The Hartree–Fock weight in 3-fluoroaniline, from energy moments

3-Fluoroaniline, C₆H₆FN, is the planar ring C(NH₂)–CH–C(F)–CH–CH–CH, numbered 1 to 6 in that order, with N7 on C1 and F8 on C3. The ring atoms lie on a circle in the yz plane, with z pointing from its centre to C1 and numbers increasing from +z towards +y, and outside bonds are radial (120° angles within substituents). It has C1–C2 = 1.41, C2–C3 = 1.39, C3–C4 = 1.39, C4–C5 = 1.40, C5–C6 = 1.39, C6–C1 = 1.41, C1–N7 = 1.38, C3–F8 = 1.34, N–H = 1.01 and C–H = 1.09 Å. Ĥ is the Coulomb Hamiltonian of 10 π electrons (48 more are frozen) in 8 orbitals: π₁² π₂² π₃² π₄² π₅² of Hartree–Fock (RHF) in cc-pVDZ, and the 3 virtual π combinations closest to the STO-3G space. Its rounded integrals define a finite-basis problem, not the continuum one. Energies are in mEh, with totals counted from E(RHF) = −384.611 Eh. The Fock levels are π₁ −686 (85% on F8), π₂ −536 (31% on N7), π₃ −445 (39% on N7), π₄ −339 (32% on C2), π₅ −291 (30% on C4), π₆ 236 (30% on C5), π₇ 252 (36% on C1) and π₈ 466 (19% on C1). Percentages are uncertified weights of orbitals on atoms and, below, of vectors in excitations i → a of the RHF determinant (only the largest are listed).

ψ is the lowest of 1176 ¹A′ states (in Cs), with energy E₀. Bound w = |⟨Φ|ψ⟩|², for the RHF determinant Φ, from its Lanczos coefficients a_k (diagonal) and b_k, which encode its energy moments, and a sharp floor under the second level. Bounds are rounded outwards. Widths are taken from the printed bounds; other table entries, intermediate steps and diagnostics use unrounded values.

As exceptions, (V/D)², the share of the variance and the share of the slack come from the printed numbers.

The second ¹A′ level (49% π₅ → π₆), rounded down, is β = 175. A verified Cholesky factorization of Ĥ − β plus a rank-one term proves that only ψ lies below it (this step needs the whole matrix, and is not timed below). So w is Φ's whole weight below 175. These are the heaviest excitations in ψ, each with the norm V and mean energy D of its part of ĤΦ, and the first-order weight (V/D)² (all uncertified):
excitation | coupling V | energy D | (V/D)² | weight in ψ
π₄ π₅ → π₆ π₇ | 85 | 738 | 0.013 | 0.019
π₄² → π₆² | 78 | 671 | 0.014 | 0.015
π₅² → π₇² | 66 | 652 | 0.010 | 0.011
π₃ π₄ → π₆ π₈ | 55 | 1136 | 0.0023 | 0.0051
π₂ π₄ → π₆ π₈ | 54 | 1204 | 0.0020 | 0.0047

Their V² make up 46% of the variance, b₁² = 225.75². With a₁ = 0, Cantelli's inequality gives w ≥ 175²/(175² + 225.75²) ≈ 0.375. Next, a₂ = 903.55, so the Ritz values are 451.775 ∓ √(451.775² + 225.75²) = −53.26 and 956.81. As E₀ is below the first, averaging (Ĥ − 956.81)² in Φ gives w ≤ (225.75² + 956.81²)/1010.07² ≈ 0.948 (Gauss). For the other side, the pivots of the Lanczos matrix minus β start from d₁ = −175, with d₂ = 903.55 − 175 + 225.75²/175 = 1019.8. Closing the chain with a* = β + b₂²/d₂ = 175 + 421.63²/1019.8 = 349.3 makes β an eigenvalue, with the levels −87.3, 175 and 1165.2 (Gauss–Radau) and the lowest eigenvector (1, −0.3868, 0.3735). No spectrum with these moments has less weight below β (Chebyshev–Markov–Stieltjes), so w ≥ 1/(1 + 0.3868² + 0.3735²) ≈ 0.775.

Repeating this for 10 steps (9 ms to find a_k and b_k), the lowest levels also enclose E₀ (Lehmann, Ritz). The last column uses the uncertified w = 0.91379:
k | a_k | b_k | d_k | a* | E₀ ≥ | E₀ ≤ | w ≥ | w ≤ | width/(1 − w)
1 | 0 | 226 | −175 | −116 | −291.3 | 0 | 0.375 | 1 | 7.2
2 | 904 | 422 | 1020 | 349 | −87.4 | −53.2 | 0.775 | 0.948 | 2.0
3 | 1333 | 694 | 984 | 665 | −69.4 | −60.8 | 0.868 | 0.927 | 0.68
4 | 1843 | 789 | 1178 | 703 | −65.1 | −62.8 | 0.899 | 0.918 | 0.22
5 | 2166 | 1000 | 1463 | 858 | −63.94 | −63.28 | 0.9089 | 0.9154 | 0.075
6 | 2540 | 1132 | 1682 | 937 | −63.60 | −63.40 | 0.9123 | 0.9145 | 0.026
7 | 2500 | 1353 | 1563 | 1347 | −63.520 | −63.443 | 0.91323 | 0.91419 | 0.011
8 | 2613 | 1267 | 1266 | 1442 | −63.497 | −63.464 | 0.91352 | 0.91398 | 0.0053
9 | 2688 | 1078 | 1246 | 1107 | −63.487 | −63.474 | 0.91365 | 0.91386 | 0.0024
10 | 2822 | 1297 | 1715 | 1156 | −63.4822 | −63.4774 | 0.913732 | 0.913814 | 0.00095

At k = 3, 78% of the slack is in the lower bound, whose spectrum puts 0.082 at 175. The true second level has 3.8×10⁻⁷, and the heaviest excited levels have 0.0056 at 277 (72% π₅ → π₇), 0.017 at 467 (32% π₂ → π₇) and 0.023 at 503 (16% π₄² → π₆²), uncertified. Lowering β to 56 or −16 would leave w ≥ 0.753 or 0.375. Knowing E₀ = −63.48 would give Eckart's w ≥ 175/238.48 ≈ 0.733, and Gordon's w ≤ 1/(1 + (63.48/225.75)²) ≈ 0.927, and then [0.889, 0.917] at k = 2, [0.9076, 0.9145] at k = 3 and [0.9123, 0.9141] at k = 4.